Stability against breakup of d p p̄ π⁻

Four point charges move in continuous three-dimensional space, with H = Σ pᵢ²/2mᵢ + Σᵢ<ⱼ qᵢqⱼ/rᵢⱼ and ħ = 1. Particles 1 to 4 are d, p, p̄, π⁻, with charges +1, +1, −1, −1 and masses 17.75, 8.88, 8.88, 1.321 in muon masses, so that energies are in muonic hartree. Only Coulomb forces act, and nothing decays. E is the bottom of the spectrum, at zero total momentum. Labels such as 13 name groups of particles. Is there a bound state, and by how much?

All bounds are rounded outwards (lower ones down, upper ones up). Percentages come from the printed numbers and, except the first trial function's, are rounded down.

By the HVZ theorem the continuum starts at the lowest breakup into two fragments. A trial energy proves binding only against lower bounds on those. A fragment with no attraction counts as 0, and a pair with attraction −g/r and ν = 1/mᵢ + 1/mⱼ has −g²/(2ν). Triples are bounded below by a verified local energy (Barta) or by their pairs. Upper bounds come from Gaussians or from their own breakups. Rounded outwards:
13 (d p̄): g = 1, ν = 1/17.75 + 1/8.88, energy [−2.959445, −2.959444]
14 (d π⁻): g = 1, ν = 1/17.75 + 1/1.321, energy [−0.614749, −0.614748]
23 (p p̄): g = 1, ν = 1/8.88 + 1/8.88, energy −2.22
24 (p π⁻): g = 1, ν = 1/8.88 + 1/1.321, energy [−0.574968, −0.574967]
123 (d p p̄): [−2.965320, −2.959444], not shown to be below its pair 13
124 (d p π⁻): [−0.658545, −0.656547], at least 6.7% below its pair 14
134 (d p̄ π⁻): [−2.964680, −2.959444], not shown to be below its pair 13
234 (p p̄ π⁻): [−2.223080, −2.220000], not shown to be below its pair 23

The breakups are:
fragments | their charges | energy
13 + 24 | 0, 0 | [−3.534413, −3.534411]
134 + 2 | −1, +1 | [−2.964680, −2.959444]
123 + 4 | +1, −1 | [−2.965320, −2.959444]
14 + 23 | 0, 0 | [−2.834749, −2.834748]
234 + 1 | −1, +1 | [−2.223080, −2.220000]
124 + 3 | +1, −1 | [−0.658545, −0.656547]
12 + 34 | +2, −2 | 0
The lowest is 13 + 24.

A first trial function is exp(−Σ aᵢⱼrᵢⱼ²), with a₁₃ = 9.9, a₁₄ = 0.0048, a₂₃ = 0.038, a₂₄ = 0.37 and the rest zero. Its kinetic energy is (3/2)Σaν ≈ (3/2)(9.9 × 0.1690 + 0.0048 × 0.8133 + 0.038 × 0.2252 + 0.37 × 0.8696) ≈ 3.01. Each ⟨1/r⟩ is √(8/(πΩ)), where Ω is the pair's resistance in a network of conductances aᵢⱼ: Ω₁₂ = 23.48, Ω₁₃ = 0.1010, Ω₁₄ = 25.55, Ω₂₃ = 23.40, Ω₂₄ = 2.672, Ω₃₄ = 25.47. The potential energy is 0.3293 − 5.021 − 0.3157 − 0.3299 − 0.9762 + 0.3162 ≈ −6.00. The total, about −2.99, is 15% short of −3.534413.

Sums of such Gaussians, with every aᵢⱼ locally optimized as a random search adds terms, under a growing cap on their widths, give in ball arithmetic the upper bounds U. Margins are relative, and rounded down.
Gaussians | U | margin below −3.534413 | seconds
1 | −2.9967 | −15.3% | 0.3
3 | −3.4231 | −3.15% | 0.8
8 | −3.5241 | −0.292% | 2.4
20 | −3.533418 | −0.0282% | 5.2
60 | −3.534226 | −0.00530% | 10
200 | −3.534335 | −0.00221% | 31

The best U stays 7.6×10⁻⁵ above the fragments' upper bound, with ⟨r₃₄⟩ = 41 in the last trial state. So no binding is found, though these bounds don't exclude it. A separate splitting of H into triples gives E ≥ −3.799, so the binding energy is at most 0.265.